18 strictly correlated electrons in a Gaussian cloud

In continuous three-dimensional space, 18 electrons have a density ρ ∝ exp(−r²). Pairs at distance d repel with w = exp(−d/2)/d. V is the least mean repulsion of any plan, a joint distribution of the 18 positions with density ρ.

Bounds on V are rounded outwards (lower ones down, upper ones up), and percentages come from the printed numbers unless stated otherwise.

A first bound uses only ∫r²ρ = 18·1.5 = 27. As Σ_{i<j} d² = 18Σ|r_i|² − |Σr_i|², the mean d² of the 153 pairs is at most (2/17)·27 ≈ 3.176, and since w is falling and convex in d², V is at least 153 times w at that d²: V ≥ 35.2.

Upper bounds. The mean number N(r) within r is 1, 2, … at r = 0.436, 0.562, 0.658, 0.741, 0.815, 0.885, 0.953, 1.02, 1.09, 1.16, 1.23, 1.30, 1.39, 1.48, 1.59, 1.73, 1.95. Cut ρ into 1800 thin shells of equal weight, deal them into 100 equally likely configurations, optimize each one's angles and rotate it at random. Placing electrons at N(r) = t, 1 + t, 2 + t, … for 0 < t < 1 gives V ≤ 52.758, the zigzag t, 2 − t, 2 + t, 4 − t, 4 + t, … gives 52.671, and annealing the deal gives 52.640 (28 s).

Lower bounds. Suppose w ≥ g = u(r) + u(r′) + Σ_{l≤L} K_l(r, r′) P_l(cos θ) at all radii and mutual angles θ, where each kernel K_l is positive semidefinite. Summed over all pairs and self-pairs, its term is a sum of squared multipole moments, which average at least those of ρ (zero for l > 0). So V ≥ 17∫ρu + ½∬ρρK₀ − ½Σ∫ρK_l(r, r). A semidefinite program finds g in 20 radial splines, and interval arithmetic checks it everywhere, lowering it slightly where needed. Gaps to the best plan are relative to its repulsion:
L | unknowns | V ≥ | gap | time | g at r = r′ = 1.1
0 | 210 | 27.989 | 47% | 4 s | 0.151
1 | 420 | 45.813 | 13% | 8 s | 0.294 + 0.226 cos θ
2 | 630 | 50.172 | 4.7% | 10 s | 0.348 + 0.314 cos θ + 0.118 P₂
3 | 840 | 52.116 | 1.0% | 12 s | 0.387 + 0.389 cos θ + 0.205 P₂ + 0.079 P₃
4 | 1050 | 52.509 | 0.25% | 13 s | 0.404 + 0.423 cos θ + 0.252 P₂ + 0.115 P₃ + 0.033 P₄
6 | 1470 | 52.542 | 0.19% | 23 s | 0.412 + 0.439 cos θ + 0.274 P₂ + 0.136 P₃ + 0.050 P₄ + 0.010 P₅
8 | 1890 | no gain | 0.19% | 30 s | 0.412 + 0.439 cos θ + 0.275 P₂ + 0.137 P₃ + 0.051 P₄ + 0.011 P₅
Terms of g under 0.0005 in size are left out.

So 52.542 ≤ V ≤ 52.640. What follows is uncertified. In the best plan, multipole fluctuations account for 5% of the unrounded gap (l = 1), 12% (l = 2), 9% (l = 3), 3% (l = 4) and 6% (l = 5). The rest is any other l, w − g on the plan's pairs, and discretization.

The bound's derivative approximates the Kantorovich potential v = δV/δρ; a trap −v would balance the repulsion. The last three columns are averages over the best plan, for an electron at r and for the count within r:
r | N(r) | ρ | v − v(2.4) | outward force | distance to nearest neighbour | count's variance
0.25 | 0.20 | 3.0 | 8.40 | 2.5 | 0.77 | 0.2
0.36 | 0.58 | 2.8 | 8.07 | 3.4 | 0.78 | 0.2
0.61 | 2.47 | 2.2 | 6.99 | 5.0 | 0.79 | 0.5
0.77 | 4.38 | 1.8 | 6.16 | 5.4 | 0.81 | 0.4
0.9 | 6.21 | 1.4 | 5.44 | 5.5 | 0.84 | 0.6
1 | 7.70 | 1.2 | 4.89 | 5.4 | 0.88 | 0.7
1.2 | 10.61 | 0.77 | 3.83 | 5.0 | 0.92 | 0.9
1.3 | 11.94 | 0.60 | 3.35 | 4.7 | 0.96 | 0.5
1.4 | 13.14 | 0.46 | 2.89 | 4.4 | 0.98 | 0.4
1.7 | 15.79 | 0.18 | 1.73 | 3.4 | 1.1 | 0.7
2.1 | 17.43 | 0.039 | 0.606 | 2.3 | 1.4 | 0.3
2.4 | 17.83 | 0.010 | 0 | 1.8 | 1.6 | 0.1

How closely the rounded series for g follow w at r = r′ = 1.1 (rounded and not yet lowered, they can slightly exceed it):
θ | w | L = 1 | L = 2 | L = 4 | L = 8
15° | 3.017 | 0.512 | 0.757 | 1.154 | 1.235
30° | 1.321 | 0.490 | 0.694 | 0.966 | 1.007
45° | 0.780 | 0.454 | 0.600 | 0.732 | 0.742
60° | 0.524 | 0.407 | 0.490 | 0.524 | 0.523
75° | 0.382 | 0.352 | 0.382 | 0.378 | 0.380
90° | 0.295 | 0.294 | 0.289 | 0.290 | 0.294
105° | 0.239 | 0.236 | 0.220 | 0.238 | 0.239
120° | 0.202 | 0.181 | 0.176 | 0.202 | 0.202
150° | 0.163 | 0.098 | 0.150 | 0.159 | 0.163
180° | 0.151 | 0.068 | 0.152 | 0.151 | 0.151

Each program's dual is a relaxed pair distribution. In any plan 18 + 2⟨Σ_{i<j} P_l(cos θ)⟩ is a mean square, but these distributions need to keep it nonnegative only for l ≤ L:
l | L = 1 | L = 2 | L = 4 | L = 8 | plan
1 | 0.3 | 0.03 | 0.1 | 0.1 | 0.3
2 | −130 | 1.6 | 0.2 | 0.3 | 0.4
3 | 43 | −127 | 4 | 3 | 2.3
4 | 124 | 125 | 5 | 7 | 7
5 | −12 | 8 | −20 | 1.2 | 2.3
6 | −62 | 96 | 94 | 58 | 60